Closed-form bounds for a C₁₆H₁₂ hydrocarbon with three hexagons in the Hubbard model

The molecule is C₁₆H₁₂, with the SMILES C=C1C=CC2=CC=C3C(=C)C=CC=C3C2=C1. Its 16 carbons, numbered in that order, have one π orbital each, and the 18 bonds are 1–2–…–10, 11–12–13–14–15–16, 2–16, 5–15, 8–14 and 9–11. The Hamiltonian is H = −t Σ hᵢⱼ + U Σ nᵢ↑nᵢ↓, where hᵢⱼ = Σσ (c†ᵢσ cⱼσ + h.c.) hops along a bond. Here t = 1 and U = 4, so energies are in units of t.

We bracket E₀, the lowest energy of this finite lattice model with 16 π electrons, from the bond graph and its spectrum. Working figures are rounded, while bounds come from interval arithmetic.

Bounds are rounded outwards (lower ones down, upper ones up), and working figures to the nearest. Gaps and percentages come from the printed bounds, and a percentage after “at least” is rounded down.

The graph is bipartite, with the eight atoms 1, 3, 5, 7, 9, 12, 14 and 16 on one sublattice and eight on the other, so by Lieb's theorem the ground state has spin 0. Its adjacency matrix A has no zero eigenvalues, and the eigenvalues are ±x, where y = x² solves y⁸ − 18y⁷ + 127y⁶ − 454y⁵ + 886y⁴ − 940y³ + 500y² − 104y + 1 = 0. So x = 2.4688, 2.0669, 1.6217, 1.4499, 1.2245, 0.9242, 0.7330 and 0.1005. Dropping the repulsion gives E₀ ≥ −2Σx ≥ −21.179.

At half filling the repulsion equals 2Σ(nᵢ − 1)². Shared equally among each atom's bonds, it leaves 18 dimers, whose lowest states are singlets at w/2 − √(w²/4 + 4), with w the mean of 4/degree over the two ends.

degrees | bonds | w | energy ≥
1 and 3 | 2 | 8/3 | −1.0704
2 and 2 | 4 | 2 | −1.2361
2 and 3 | 8 | 5/3 | −1.3334
3 and 3 | 4 | 4/3 | −1.4416

These add up to −23.5188, worse than dropping the repulsion. Give each atom all of its repulsion and half of each hop. Its d neighbours act as one orbital with hopping √d/2, so that star's lowest energy is 1 − √(1 + d). With two of degree 1, eight of degree 2 and six of degree 3, E₀ ≥ −2×0.4143 − 8×0.7321 − 6×1.0000 = −12.6854.

Langer and Mattis's bound splits H − 16 by spin, into two copies of Tσ + Σsᵢ(nᵢσ − ½), where Tσ is one spin's hopping and sᵢ = 2nᵢ,−σ − 1 = ±1 is conserved. With s the diagonal matrix of those signs, each is at least −½tr√(A² + 1 − (As + sA)). Changing sign on one sublattice reverses only the last term, so by concavity it can be dropped:
E₀ ≥ 16 − tr√(A² + 1) ≈ 16 − 2(2.6636 + 2.2961 + 1.9052 + 1.7613 + 1.5809 + 1.3617 + 1.2399 + 1.0050) = −11.6274, and the certified bound is E₀ ≥ −11.628.

For upper bounds, let the two spins fill the negative levels of −A with opposite staggered potentials ±Δ. At Δ = 1.5, with ω = √(x² + Δ²), each eigenvalue ±x contributes −x²/ω to the hopping energy and Δ/ω to the total staggered moment.

x | eigenvalues | ω | x²/ω | Δ/ω
2.4688 | 2 | 2.8888 | 2.1099 | 0.5192
2.0669 | 2 | 2.5538 | 1.6728 | 0.5874
1.6217 | 2 | 2.2091 | 1.1905 | 0.6790
1.4499 | 2 | 2.0862 | 1.0077 | 0.7190
1.2245 | 2 | 1.9363 | 0.7744 | 0.7747
0.9242 | 2 | 1.7619 | 0.4848 | 0.8514
0.7330 | 2 | 1.6695 | 0.3218 | 0.8985
0.1005 | 2 | 1.5034 | 0.0067 | 0.9977

The hopping energy is −15.1372, and the moment per atom is m = 0.75336. Each atom's double occupancy is (1 − mᵢ²)/4, and uneven moments only lower the total, so this spin-density wave's repulsion is at most 16(1 − m²) ≈ 6.9192, and E₀ ≤ −8.217. A self-consistent unrestricted determinant reaches −8.281, with |n↑ − n↓| = 0.89 (1), 0.88 (10), 0.78 (16), 0.77 (3, 4, 6, 11, 13), 0.76 (7, 12), 0.68 (8, 14, 15) and 0.67 (2, 5, 9) on the atoms in brackets.

A product of singlets puts the six-electron ground state on the hexagons {2, 3, 4, 5, 15, 16} and {8, 9, 11, 12, 13, 14} (at most −3.6687 each) and the two-electron one on 6–7 (2 − √8 = −0.8284), and leaves one electron on each of atoms 1 and 10. The other five bonds average to zero, so E₀ ≤ −8.165.

With the unrestricted determinant, −11.628 ≤ E₀ ≤ −8.281, a gap of 40% of that state's binding energy from separate atoms. A matrix-product state of bond dimension 200 reaches −9.940, so at least 49% of that gap is on the upper side. The ground state is also a trial state at any other U′, with energy E₀ + (U′ − 4)D, where D = Σ⟨nᵢ↑nᵢ↓⟩. Langer and Mattis's bound is −16.499 at U′ = 1.5 and −6.917 at U′ = 9, so (−6.917 + 9.940)/5 ≤ D ≤ (−9.940 + 16.499)/2.5. The mean double occupancy D/16 therefore lies between 0.037 and 0.164.